Bounds on the addition energy of a wheel with 8 spokes in the extended Hubbard model

The nine sites have one orbital each, and the 16 bonds are 1–2–…–9, 1–8, 1–9, 2–9, 3–9, 4–9, 5–9, 6–9 and 7–9. The Hamiltonian is H = −t Σ hᵢⱼ + U Σ nᵢ↑nᵢ↓ + V Σ (nᵢ − 1)(nⱼ − 1), where hᵢⱼ = Σσ (c†ᵢσ cⱼσ + h.c.) hops along a bond. Here t = 1, U = 4 and V = 1.5 on the bonds, so energies are in units of t.

E(N) is the lowest energy of this finite lattice model with N electrons and any spin. We bound Δ = E(11) + E(9) − 2E(10).

Bounds are rounded outwards (lower ones down, upper ones up). Differences and percentages come from the printed numbers.

The one-electron levels are −4, −1.4142 (twice), 0 (twice), 1.4142 (twice) and 2 (twice), so 10 free electrons close a shell below a gap of 1.4142. The interaction alone is least for occupations such as 111111111, 211111111 and 212121110, with 9, 10 and 11 electrons.

energy | N = 9 | N = 10 | N = 11 | second difference
free electrons | −13.6568 | −13.6568 | −12.2426 | 1.4142
least interaction energy | 0 | 4 | 7.5 | −0.5
best determinant found (upper bounds) | −7.498 | −5.075 | −1.202 | 1.450
Lanczos vector (upper bounds) | −8.466 | −6.159 | −2.042 | 1.810

The Lanczos vectors have spins 1/2, 0 and 1/2. To prove Δ > 0, lower bounds on E(9) and E(11) must add up to more than 2×(−6.159) = −12.318. For each N we minimize ⟨H⟩ over moments for which ⟨A†B⟩ is a positive semidefinite matrix and ⟨A†(Σnᵢ − N)⟩ = 0, averaging over the 16 permutations of the sites that preserve H, and verify the dual solution in interval arithmetic. For N = 9 and 11 every multiplet has a member with total Sᶻ = ½, so that is fixed too. Rung 0 draws A and B from 1, cᵢσ, nᵢ, nᵢ↑nᵢ↓, cᵢ↑cᵢ↓ and the spins Sᵢ, and each later rung adds a family, all together with adjoints, spin-rotated images and i ↔ j.

rung | added | most moments | seconds | E(9) ≥ | E(10) ≥ | E(11) ≥ | Δ ≥ | Δ ≤
0 | – | 59 | 0.1 | −13.349 | −10.604 | −5.786 | −6.817 | 10.700
1 | nᵢ↓cᵢ↑ on the 9 sites | 81 | 0.1 | −11.618 | −9.238 | −5.014 | −4.314 | 7.968
2 | c†c and cc on all 36 pairs (the D, Q and G conditions) | 430 | 3.0 | −9.035 | −6.612 | −2.451 | 0.832 | 2.716
3 | Sᶻᵢcⱼ↑ + S⁻ᵢcⱼ↓ on the 16 bonds | 523 | 3.5 | −8.994 | −6.591 | −2.445 | 0.879 | 2.674
4 | nᵢcⱼ↑ on the 16 bonds | 691 | 4.9 | −8.919 | −6.515 | −2.404 | 0.995 | 2.522
5 | c†ⱼ↓cᵢ↑cᵢ↓ on the 16 bonds | 918 | 8.0 | −8.885 | −6.463 | −2.367 | 1.066 | 2.418
6 | Sᶻᵢcₖ↑ + S⁻ᵢcₖ↓ on the 20 pairs i, k two bonds apart | 1351 | 24 | −8.779 | −6.379 | −2.327 | 1.212 | 2.250

Rung 2 is the first to prove Δ > 0. By the last, 10 electrons are favoured over both 9 and 11 for every chemical potential between −6.159 + 8.779 = 2.620 and −2.327 + 6.159 = 3.832. The last brackets on the three energies are 0.313, 0.220 and 0.285 wide, which makes that on Δ 1.038 wide, or 57% of the trial states' |Δ|.

Rung 6 gives these bounds when it is told less about the sector.

rung 6 with | E(9) ≥ | E(10) ≥ | E(11) ≥ | Δ ≥ | Δ ≤
no condition on Sᶻ | −8.845 | −6.379 | −2.380 | 1.093 | 2.250
only ⟨Σnᵢ⟩ = N | −8.863 | −6.398 | −2.404 | 1.051 | 2.288

These are some of the last rung's uncertified moments, with the symmetry-averaged trial states' in brackets.

moment | N = 9 | N = 10 | N = 11
⟨n₁⟩ | 1.040 (1.040) | 1.175 (1.177) | 1.309 (1.311)
⟨n₉⟩ | 0.684 (0.683) | 0.597 (0.584) | 0.529 (0.512)
Σ⟨nᵢ↑nᵢ↓⟩ | 1.510 (1.659) | 2.233 (2.347) | 2.891 (2.976)

Around other electron numbers, rung 6 gives:

N | E(N) ≥ | E(N) ≤ | Δ ≥ | trial Δ | Δ ≤
6 | −10.683 | −10.572 | – | – | –
7 | −10.869 | −10.610 | 0.080 | 0.388 | 0.906
8 | −10.457 | −10.260 | 0.872 | 1.444 | 1.838
9 | −8.779 | −8.466 | 0.096 | 0.513 | 1.139
10 | −6.379 | −6.159 | 1.212 | 1.810 | 2.250
11 | −2.327 | −2.042 | 0.191 | 0.638 | 1.208
12 | 2.486 | 2.713 | 0.639 | 1.042 | 1.496
13 | 8.392 | 8.510 | 0.415 | 0.650 | 0.886
14 | 14.949 | 14.957 | – | – | –